Where are the electrons of Sn¹⁹⁺?

Sn¹⁹⁺ (gallium-like tin) has 31 electrons and a fixed nucleus, with H = Σᵢ(−½∇ᵢ² − 50/rᵢ) + W (continuum, nonrelativistic, atomic units), where W sums 1/rᵢⱼ over 465 pairs. Let n count the electrons within R of the nucleus. Bound ⟨n⟩ in an exact ground state, of energy E, for R = 0.042, 0.16, 0.27 and 0.85 bohr.

Bounds are rounded outwards (lower ones down, upper ones up). The gap and percentages come from the printed numbers.

The Hartree–Fock determinant [Ar] 3d¹⁰ 4s² 4p ²P° gives E ≤ −5875. So for any number t, a lower bound L on H + tn gives, in the ground state, t⟨n⟩ ≥ L − E ≥ L + 5875. Smearing the 31 electrons to Gaussians of width s lowers their repulsion, and their difference from a screening charge (charges q shaped like exp(−r²/a²)) has a positive Coulomb energy. Dropping that square gives Onsager's inequality W ≥ Σᵢu(rᵢ) − D, with u(r) = maxₛ[Σq erf(r/√(a² + s²))/r − 1/(√(2π)s)] and D = ΣΣqq′/√(π(a² + a′²)). That leaves independent electrons, whose lowest levels we add up. At t = 0, (q, a) = (1.7, 0.03), (6.2, 0.088), (16.7, 0.25), (6.4, 0.54) gives D ≤ 1691.17 (the unrounded sum of self-energies near 38.4, 174, 445, 30.3 and cross terms near 128, 127, 22.7, 441, 81.8, 203). At a few radii, with one term for each Gaussian and the smeared electron's self-energy last, adding the terms as rounded:

r | best s | u(r) | screened charge 50 − ru
0.02 | 0.022 | 47 + 76 + 75 + 13 − 18 = 193 | 46.1
0.05 | 0.031 | 30.6 + 68.4 + 73.8 + 13.3 − 12.9 = 173.2 | 41.3
0.1 | 0.046 | 16.8 + 52.4 + 70.5 + 13.2 − 8.7 = 144.2 | 35.6
0.2 | 0.077 | 8.5 + 30.5 + 60.2 + 12.7 − 5.2 = 106.7 | 28.7
0.5 | 0.18 | 3.40 + 12.39 + 32.67 + 10.06 − 2.22 = 56.30 | 21.9
1 | 0.42 | 1.70 + 6.19 + 16.64 + 6.15 − 0.95 = 29.73 | 20.3
2 | 0.91 | 0.85 + 3.09 + 8.33 + 3.18 − 0.44 = 15.01 | 20.0

Lower bounds on the filled levels of −½∇² − 50/r + u are 1s² −1063.91, 2s² −176.60, 2p⁶ −167.62, 3s² −50.04, 3p⁶ −46.18, 3d¹⁰ −38.87, 4s² −21.48, 4p −19.98, so E ≥ −4315.54 − 1691.17 ≥ −6007. That gap, 132 or 2.2% of the upper bound's size, gets divided by t, so t can't be small, while a large t distorts the atom.

The term tn is a barrier of radius R for t > 0, which bounds the count from below, and a well for t < 0, which bounds it from above. The screening is refitted each time. The table has the best t tried from a round series, and, if that gives information, a smaller and a larger one.

R | t | L | count
0.042 | 200 | −5617 | ≥ 1.2
0.042 | 500 | −5089 | ≥ 1.5
0.042 | 1000 | −4397 | ≥ 1.4
0.042 | −200 | −6432 | ≤ 2.8
0.042 | −500 | −7146 | ≤ 2.6
0.042 | −1000 | −8649 | ≤ 2.8
0.16 | 50 | −5515 | ≥ 7.2
0.16 | 100 | −5070 | ≥ 8.0
0.16 | 200 | −4389 | ≥ 7.4
0.16 | −50 | −6555 | ≤ 13.6
0.16 | −100 | −7179 | ≤ 13.1
0.16 | −200 | −8703 | ≤ 14.2
0.27 | 30 | −5542 | ≥ 11.1
0.27 | 70 | −5033 | ≥ 12.0
0.27 | 150 | −4164 | ≥ 11.4
0.27 | −20 | −6372 | ≤ 24.9
0.27 | −50 | −6990 | ≤ 22.3
0.27 | −100 | −8153 | ≤ 22.8
0.85 | 15 | −5568 | ≥ 20.4
0.85 | 30 | −5146 | ≥ 24.3
0.85 | 70 | −4394 | ≥ 21.1
0.85 | −700 | −27685 | ≤ 31.2 (no information)

For the barrier of height 500 and radius 0.042, (q, a) = (1.5, 0.033), (6.2, 0.096), (16.5, 0.25), (6.8, 0.56) gives D ≤ 1610.19 and, per electron, the lower bounds 1s² −715.71, 2p⁶ −154.64, 2s² −152.40, 3s² −45.85, 3p⁶ −43.75, 3d¹⁰ −40.03, 4s² −20.31, 4p −19.30, so H + tn ≥ −3478.48 − 1610.19 ≥ −5089. Hence ⟨n⟩ ≥ (−5089 + 5875)/500 ≥ 1.5.

For the well of depth 500 and radius 0.042, (q, a) = (2.1, 0.028), (5.9, 0.077), (16.6, 0.24), (6.4, 0.54) gives D ≤ 1812.41 and, per electron, the lower bounds 1s² −1456.06, 2p⁶ −196.99, 2s² −190.68, 3s² −52.49, 3p⁶ −51.68, 3d¹⁰ −37.69, 4s² −22.19, 4p −21.50, so H + tn ≥ −5333.26 − 1812.41 ≥ −7146. Hence ⟨n⟩ ≤ (−7146 + 5875)/(−500) ≤ 2.6.

Taking the best rows, and that the count lies between 0 and 31:

R | subshells with ⟨r⟩ < R | determinant's count | certified count | enclosed charge 50 − ⟨n⟩
0.042 | 1s | 2.0 | 1.5 to 2.6 | 47.4 to 48.5
0.16 | 1s 2s 2p | 10.2 | 8.0 to 13.1 | 36.9 to 42.0
0.27 | 1s 2s 2p | 16.7 | 12.0 to 22.3 | 27.7 to 38.0
0.85 | 1s 2s 2p 3s 3p 3d 4s 4p | 30.0 | 24.3 to 31.0 | 19.0 to 25.7

The intervals span 55%, 50%, 62% and 22% of the determinant's counts. On average at most 6.7 electrons lie beyond 0.85 bohr.